A Peierls distortion of the Hubbard model on the two-leg ladder at n = 1

Spin-½ electrons move on an infinite one-dimensional lattice with sites A, B, C and D in each cell. Each cell's bonds, with the far end's cell offset in brackets, are of two types:
  α (legs): A–C, B–D, C–A(1), D–B(1), with t = 1
  β (rungs): A–B, C–D, with t = 0.7
Each site has three bonds.

  H = −Σ_bonds t T_ij + Σ_sites (U/2) q_i²,

with T_ij = Σ_σ (c†_iσ c_jσ + h.c.) and q_i = n_i − 1. Here U = 4. There is n = 1 electron per site, and e is the ground-state energy per site. A static distortion multiplies t by 1 + u on A–C and D–B(1), and by 1 − u on B–D and C–A(1), at an elastic cost Ku² per site, with |u| ≤ 1. For which K does the minimum of Φ = e(u) + Ku² provably lie at u ≠ 0, and where?

Bounds on e, Φ and |u| are rounded outwards (lower ones down, upper ones up), and the limits on K down. Gaps come from the printed numbers.

Lower bounds come from Anderson's argument. In a symmetry-averaged state equivalent terms have equal means, so one cell of H has the same mean as any cluster operator h with the same total coefficient for each type of term. That mean is at least the lowest level of h over all particle numbers. All sites are equivalent. At u ≠ 0 only the symmetries that keep the distortion count, so some types split. The coefficients are optimized on the sites A0 C0 D0 A1, and then on A0 B0 C0 D0 A1 B1 C1 D1, there with T_ij and S_i·S_j allowed on further pairs (S_i the spin at i), in 6 s a point. Sites are named by position, so B1 is site B of cell 1. Upper bounds are from matrix-product states of bond dimension up to 56. The gap between the two is given relative to the energy 0.6294 that the undistorted trial state gains over uncorrelated sites, filled at random so as to minimize just the on-site terms. These have energy 0.

At u = 0, with sites numbered from 1 as listed, the coefficients on four sites round to
  h = −4(T_12 + T_24)/2 − 1.4 T_23 + 0.74(q_1² + q_4²)/2 + 7.32 q_2² − 0.06 q_3².
With 0, 1, 2, … electrons the lowest levels are about 8.00, −0.53, −3.22, −3.455, −3.455, −3.455, −3.22, −0.53, 8.00. The proved minimum gives e ≥ −3.4553/4 ≥ −0.8639. A separate certificate, not shown, has less rounded coefficients, and its own minimum over all particle numbers gives −0.8637.

At u = 0.5, the coefficients on four sites round to
  h = −3 T_12 − T_24 − 1.4 T_23 + 1.78 q_1² + 6.22 q_2².
The levels are about 8.00, −0.03, −3.85, −3.928, −3.928, −3.928, −3.85, −0.03, 8.00. The proved minimum gives e ≥ −3.9282/4 ≥ −0.9821.

The table's other lower bounds, including all those on 8 sites, come from separate certificates that are not shown. Unless stated otherwise, what follows uses the better lower bound in each row.
u | lower bound, 4 sites | lower bound, 8 sites | upper bound | gap
0 | −0.8637 | −0.7119 | −0.6294 | 13%
0.1 | −0.8671 | −0.7205 | – | –
0.2 | −0.8792 | −0.7459 | −0.6990 | 7.5%
0.3 | −0.9023 | −0.7852 | −0.7536 | 5.0%
0.4 | −0.9368 | −0.8355 | −0.8152 | 3.2%
0.5 | −0.9821 | −0.8946 | −0.8826 | 1.9%
0.6 | −1.0372 | −0.9612 | −0.9550 | 0.99%
0.8 | −1.1720 | −1.1137 | −1.1125 | 0.19%
1 | −1.3319 | −1.2852 | – | –

The lattice distorts if some trial state has Φ below the lower bound at u = 0:
  u = 0.2: −0.6990 is too high
  u = 0.3: (−0.7119 + 0.7536)/0.3² proves it for K < 0.463
  u = 0.4: (−0.7119 + 0.8152)/0.4² proves it for K < 0.645
  u = 0.5: (−0.7119 + 0.8826)/0.5² proves it for K < 0.682
  u = 0.6: (−0.7119 + 0.9550)/0.6² proves it for K < 0.675
  u = 0.8: (−0.7119 + 1.1125)/0.8² proves it for K < 0.625
So u ≠ 0 for every K < 0.682. The bound from four sites would reach K < 0.388. If the trial energy at u = 0 were exact, the limit would be 1.740.

A symmetry reverses u, and e is concave in u since H is linear in it. So between grid points e lies above the chords of the lower bounds. At K = 0.55 the best trial state has Φ ≤ −1.1125 + 0.55 × 0.8² ≤ −0.7605.
range of u | slope of the chord | Φ is at least | verdict
0 to 0.1 | −0.086 | −0.7153 | excluded
0.1 to 0.2 | −0.254 | −0.7239 | excluded
0.2 to 0.3 | −0.393 | −0.7357 | excluded
0.3 to 0.4 | −0.503 | −0.7475 | excluded
0.4 to 0.5 | −0.591 | −0.7571 | excluded
0.5 to 0.6 | −0.666 | −0.7632 | possible
0.6 to 0.8 | −0.7625 | −0.7680 | possible
0.8 to 1 | −0.8575 | −0.7617 | possible
Solving for the crossings, and rounding outwards, leaves 0.53 ≤ |u| ≤ 0.84.

At K = 0.38, u = 0.8 gives Φ ≤ −0.8693, which leaves 0.79 ≤ |u| ≤ 1. At K = 1, u = 0.3 gives Φ ≤ −0.6636, which leaves |u| ≤ 0.45. At K = 3, u = 0 gives Φ ≤ −0.6294, which leaves |u| ≤ 0.2.